Effective mass along ∇x from the ground state's density, in a rectangular lattice with plane group pg

In the infinite continuum, H = −∇² + (∇²√ρ)/√ρ has ground state √ρ, where

ρ = 1 − 0.5 C₁ − 0.35 C₂ + 0.25 C₃
C₁ = cos x
C₂ = sin x sin y
C₃ = sin 2y

The coordinates are the phases of the reciprocal basis vectors, in which ∇² = ∂x² + 0.75∂y². For small k along ∇x the lowest band is φ|k|². Bound φ = m/m*, which is also a mean-field condensate's superfluid fraction at this density.

Bounds are rounded outwards (lower ones down, upper ones up). Percentages come from the printed numbers.

For periodic u, the state √ρ exp(iκ(x + u)) has energy κ²J, where J = ⟨ρ|∇(x + u)|²⟩ is a mean over the cell. The best u is exact to order κ², so φ = min J. Subdividing the cell proves 0.18 ≤ ρ ≤ 1.82, so φ ≥ 0.18. By Cauchy–Schwarz, any conserved current also gives a lower bound. A uniform one gives φ ≥ 1/⟨1/ρ⟩ ≥ 0.75, and straight streamlines (Leggett) the mean of each line's harmonic mean, φ ≥ 0.81. At fixed x, ρ averages to 1 − 0.5 cos x, so the best u(x) gives the harmonic mean of that, φ ≤ 0.87.

Any u has a residual r = ∇·ρ∇(x + u), and correcting it would lower J by exactly ⟨r (−∇·ρ∇)⁻¹ r⟩. Replacing ρ there by its extremes puts the minimum between J − R/0.18 and J − R/1.82, where R = ⟨r (−∇²)⁻¹ r⟩. These nine waves are needed, with −∇²f = tf:

wave | t | mean square
f₁ = sin x | 1 | 1/2
f₂ = cos x sin y | 1.75 | 1/4
f₃ = sin y | 0.75 | 1/2
f₄ = cos x cos y | 1.75 | 1/4
f₅ = sin 2x | 4 | 1/2
f₆ = sin x sin 2y | 4 | 1/4
f₇ = cos 2x sin y | 4.75 | 1/4
f₈ = sin 2x cos 2y | 7 | 1/4
f₉ = cos x cos 3y | 7.75 | 1/4

∇x·∇C₁ = −f₁, ∇x·∇C₂ = f₂ and ∇x·∇C₃ = 0. So u = 0 has r = 0.5 f₁ − 0.35 f₂ and R = 0.5²×(1/2)/1 + 0.35²×(1/4)/1.75 ≈ 0.1425, giving 0.20 ≤ φ ≤ 0.93, which gains nothing from below. Next vary u in f₁ and f₂.

−∇·(C₁∇f₁) = f₅
−∇·(C₂∇f₁) = −f₇
−∇·(C₃∇f₁) = f₆
−∇·(C₁∇f₂) = (3/8) f₃ + (11/8) f₇
−∇·(C₂∇f₂) = (1/2) f₅ − (7/8) f₈
−∇·(C₃∇f₂) = (1/8) f₄ − (13/8) f₉

With coefficients c₁ and c₂, J = 1 − 0.5 c₁ + 0.175 c₂ + 0.5 c₁² + 0.4375 c₂². Near its minimum, u = 0.5 f₁ − 0.2 f₂ has J ≈ 0.8575 and
r = −0.0375 f₃ + 0.00625 f₄ + 0.215 f₅ − 0.125 f₆ − 0.3125 f₇ + 0.06125 f₈ − 0.08125 f₉.
Then R ≈ 0.0132 (its largest parts being 44% from f₅, 39% from f₇ and 7.4% from f₆), so 0.784 ≤ φ ≤ 0.851. The best u has the symmetry of ∇x·∇ρ, and all such waves up to a cutoff give:

symmetrized waves in u | J ≤ | φ ≥ | φ ≤ | width/(1 − φ) | time
5 with t ≤ 1.75 | 0.857 | 0.787 | 0.850 | 39% | 1 ms
12 with t ≤ 6.75 | 0.844 | 0.831 | 0.843 | 7.5% | 0.7 ms
27 with t ≤ 15.75 | 0.8406 | 0.8393 | 0.8405 | 0.75% | 7 ms
61 with t ≤ 34.75 | 0.840201 | 0.840139 | 0.840195 | 0.035% | 1 ms
140 with t ≤ 76 | 0.84018147 | 0.84018037 | 0.84018136 | 0.00062% | 8 ms

So 1.1902192 ≤ m*/m ≤ 1.1902207. Second order in ρ − 1 gives 1 − 0.1425, which is provably too high, by about 11% of 1 − φ. Along ∇y, φ lies in [0.947, 0.948], so that direction is lighter.

Changing the modulation gives:

ρ | second order | certified φ
1 − 0.25 C₁ − 0.175 C₂ + 0.125 C₃ | 0.964 | [0.963, 0.964]
1 − 0.35 C₂ + 0.25 C₃ | 0.983 | [0.981, 0.982]
1 − 0.5 C₁ + 0.25 C₃ | 0.875 | [0.864, 0.865]
1 − 0.5 C₁ − 0.35 C₂ | 0.858 | [0.843, 0.844]